Glauber dynamics of the Ising antiferromagnet in a field on the triangular lattice with a site on every edge

Every site of the triangular lattice with a site on every edge (each corner site has 6 neighbours; each edge site has 2 neighbours) has a spin + or −. A configuration's weight has a factor 2/3 per bond with equal spins and 3 per +. At rate 1 each site is redrawn given the rest. Bound the generator's least nonzero decay rate Δ, for all large periodic systems whose sides are multiples of 6 cells.

All bounds and ranges are rounded outwards (lower limits down, upper ones up). The percentage width comes from the printed bounds.

Dobrushin's bound. A one-site difference between two coupled copies heals at rate 1. It spreads to a neighbour no faster than its influence, the total variation by which it changes that neighbour's law. So Δ ≥ 1 − Σ influence. Throughout, outside neighbours are treated as independent, even if shared or adjacent, which only adds cases. A site's law, as one neighbour (the partner) changes, with one row for each value of its odds:
other neighbours | odds +:− without the partner | P(+) if the partner is +, − | influence (decimals rounded up)
corner site:
+++++ | 32:81 | 64/307, 16/43 | 0.1637
++++− | 8:9 | 16/43, 4/7 | 60/301
+++−− | 2:1 | 4/7, 3/4 | 5/28
++−−− | 9:2 | 3/4, 27/31 | 15/124
+−−−− | 81:8 | 27/31, 243/259 | 540/8029
−−−−− | 729:32 | 243/259, 2187/2251 | 0.0334
edge site:
+ | 2:1 | 4/7, 3/4 | 5/28
− | 9:2 | 3/4, 27/31 | 15/124
Here weighting corner and edge sites 5:3 multiplies each term by the neighbour's weight over the site's, and 1 − max((18/5)·5/28, (10/3)·60/301) gives Δ ≥ 101/301.

Pairs. Minus the generator is a sum H of projectors hₓ = 1 − (conditional average over site x), which commute unless adjacent, so H² ≥ H + Σ{h,h′} over bonds. Also {h,h′} ≥ −c(th + h′/t) for any t > 0, with c the two sites' maximal correlation given the rest. The largest distinct values:
their odds without each other | joint weights | c²
32:81, 2:1 | [[64,48], [243,81]] | 6480²/(112·324·307·129) = 0.0292
32:81, 9:2 | [[192,64], [729,108]] | 25920²/(256·837·921·172) = 0.0198
8:9, 2:1 | [[16,12], [27,9]] | 180²/(28·36·43·21) = 75/2107
8:9, 9:2 | [[48,16], [81,12]] | 720²/(64·93·129·28) = 0.0241
2:1, 2:1 | [[4,3], [3,1]] | 5²/(7·4·7·4) = 25/784
2:1, 9:2 | [[36,12], [27,4]] | 180²/(48·31·63·16) = 75/3472
So c ≤ 0.1887. Then weighting corner and edge sites 7:4 multiplies each term by the neighbour's weight over the site's, and 1 − max((24/7)·0.1887, (7/2)·0.1887) gives Δ ≥ 0.339.

The coefficient of h may depend on the other sites, which h leaves alone. An exact check shows {h,h′} + ah + a′h′ ≥ 0 with these a, listed by the site's odds without its partner, for partner +, −:
corner site: 32:81 → 0.1, 0.07; 8:9 → 0.11, 0.12; 2:1 → 0.09, 0.14; 9:2 → 0.06, 0.14; 81:8 → 0.03, 0.12; 729:32 → 0.01, 0.1
edge site: 2:1 → 0.29, 0.38; 9:2 → 0.21, 0.29
Over its bonds, a site's a add up, for example, to 6·0.1 = 0.6 amid ++++++ (corner); 0.07 + 5·0.11 = 0.62 amid +++++− (corner); 2·0.12 + 4·0.09 = 0.6 amid ++++−− (corner); 3·0.14 + 3·0.06 = 0.6 amid +++−−− (corner); 2·0.29 = 0.58 amid ++ (edge); 0.38 + 0.21 = 0.59 amid +− (edge); 2·0.29 = 0.58 amid −− (edge). The largest possible sum is 0.62, so Δ ≥ 0.38.

Clusters. A semidefinite program shares the products in H² among the bonds and the connected sets of k sites, so that each set's Σb{h,h′} + Σah is ≥ 0 for every boundary. Then Δ ≥ 1 − Σa, summed over the sets that contain a site.
k | shapes | boundary cases | Δ ≥ (each a constant) | Δ ≥ (each a depends on the neighbours) | unknowns in the latter | seconds
2 | 1 | 12 | 0.346 | 0.421 | 16 | 0.03
3 | 2 | 48 | 0.409 | 0.433 | 54 | 0.09
4 | 2 | 88 | 0.411 | 0.436 | 84 | 0.6
5 | 4 | 259 | 0.417 | 0.438 | 158 | 11
Without the positive products of non-neighbours, k = 5 gives 0.428.

Upper bound. Δ ≤ ⟨H²⟩/⟨H⟩ for any test function. Take Σεₓuₓ, with u = 1, −1 on +, − and ε alternating in sign, of size 3:2 on corner and edge sites. With dₓ = hₓuₓ, the ratio is 1 + 2Σ_bonds Re(ε*ε′)⟨dd′⟩/Σ_sites |ε|²⟨d²⟩. Each average lies between its extremes over all boundary conditions of a surrounding patch:
patch | ⟨d²⟩ corner | ⟨d²⟩ edge | ⟨dd′⟩ | Δ ≤
8 sites (0.01 s) | 0.803 to 0.844 | 0.635 to 0.869 | 0.11 to 0.149 | 0.561
10 sites (0.01 s) | 0.805 to 0.843 | 0.651 to 0.846 | 0.112 to 0.144 | 0.546
14 sites (0.03 s) | 0.809 to 0.841 | 0.685 to 0.763 | 0.118 to 0.129 | 0.493
20 sites (0.7 s) | 0.817 to 0.84 | 0.7 to 0.759 | 0.12 to 0.128 | 0.482
Per cell, the last is 1 + (−72·0.12)/(9·0.84 + 12·0.759). So 0.438 ≤ Δ ≤ 0.482, a width of 9.1% of the upper bound.